A Delsarte–Yudin test of the axes through an eigenspace embedding of the block graph of a Steiner system S(2, 4, 25) as a ground state of −r on ℝP²³

N = 50 undirected axes in ℝ²⁴ act as classical particles. Two at an angle θ have the distance r = sin θ. The energy E sums −r over all 1225 pairs, and E₀ is its minimum. The candidate is the axes through the vertices of the block graph of a Steiner system S(2, 4, 25), which is distance-regular with intersection array {28, 12; 1, 16}, projected on the eigenspace 3 of its adjacency matrix and normalized.

Bounds are rounded outwards (lower ones down, upper ones up). Unlike other decimals, differences from a bound (also as percentages) use its printed value.

A vertex has 28, 21 others at graph distances 1, 2. The eigenvalue equation for the inner products t_i at distance i reads 28t₁ = 3, 1 + 15t₁ + 12t₂ = 3t₁, so they are 3/28, −4/21. Their squares sum to 25/12 over all vertices, which confirms the dimension 50/(25/12) = 24. For axes these inner products are squared.

With t = cos²θ, a pair has f(t) = −(1 − t)^(1/2). The zonal polynomials of ℝP²³ are P₁ = (24t − 1)/23, P₂ = (728t² − 156t + 3)/575, P₃ = (1792t³ − 840t² + 84t − 1)/1035, … Decimals are calculated from unrounded values, and then rounded.
t | partners n | f | P₁ | P₂ | P₃
9/784 | 28 | −0.9942436362 | −71/2254 | 573/252448 | −0.00013884
16/441 | 21 | −0.9816918156 | −19/3381 | −1891/639009 | 0.00099274
So E/N = ½ Σ n f = −24.22717497. The candidate's structure factors S_k = 1 + Σ n P_k are S₁ = 0, S₂ = 4975/4968, S₃ = 1.0170, so it's a 1-design. Any configuration's S_k are sums of squares, and for h = Σ c_k P_k,
2E/N = 50c₀ − h(1) + Σ n (f − h) + Σ_(k≥1) c_k S_k.
A bound needs h ≤ f and c₁, c₂, … ≥ 0.

Interpolating f at its own 9/784, 9/784, 16/441, 16/441 gives Newton coefficients −0.9942436362, 0.5028948457, 0.1288046903, 0.06640239659, and h = −0.978509256 + 0.5082204566 P₁ + 0.1232120044 P₂ + 0.03835183062 P₃. It proves E₀/N ≥ −24.30837, and misses the candidate by (c₂S₂ + c₃S₃)/2 ≈ 0.0812.

With S₁ = 0 the 49 partners have the mean t = 13/588, so Jensen's inequality suggests a tangent nearby. At t = 1/45, f = −0.9888264649 and f′ = 0.5056498968, so the tangent is h = −0.9789943836 + 0.4845811511 P₁. The slack f − h = (t − 1/45)² f⁽²⁾(ξ)/2 is nonnegative, like every derivative of f. Hence E₀/N ≥ (50c₀ − h(1))/2 ≈ (50 × (−0.9789943836) − (−0.4944132325))/2, and
−24.227653 ≤ E₀/N ≤ −24.227174.

These bounds differ by 0.000479, which is 0.19% of the 0.254 saved over random positions. Of the slack, 43.5% comes from t = 9/784 and 56.5% from t = 16/441. The candidate is not a ground state: numerical descent reaches a verified E/N ≤ −24.227481, which is below the candidate's E/N by 0.000306, or 64% of the gap. So −24.227653 ≤ E₀/N ≤ −24.227481.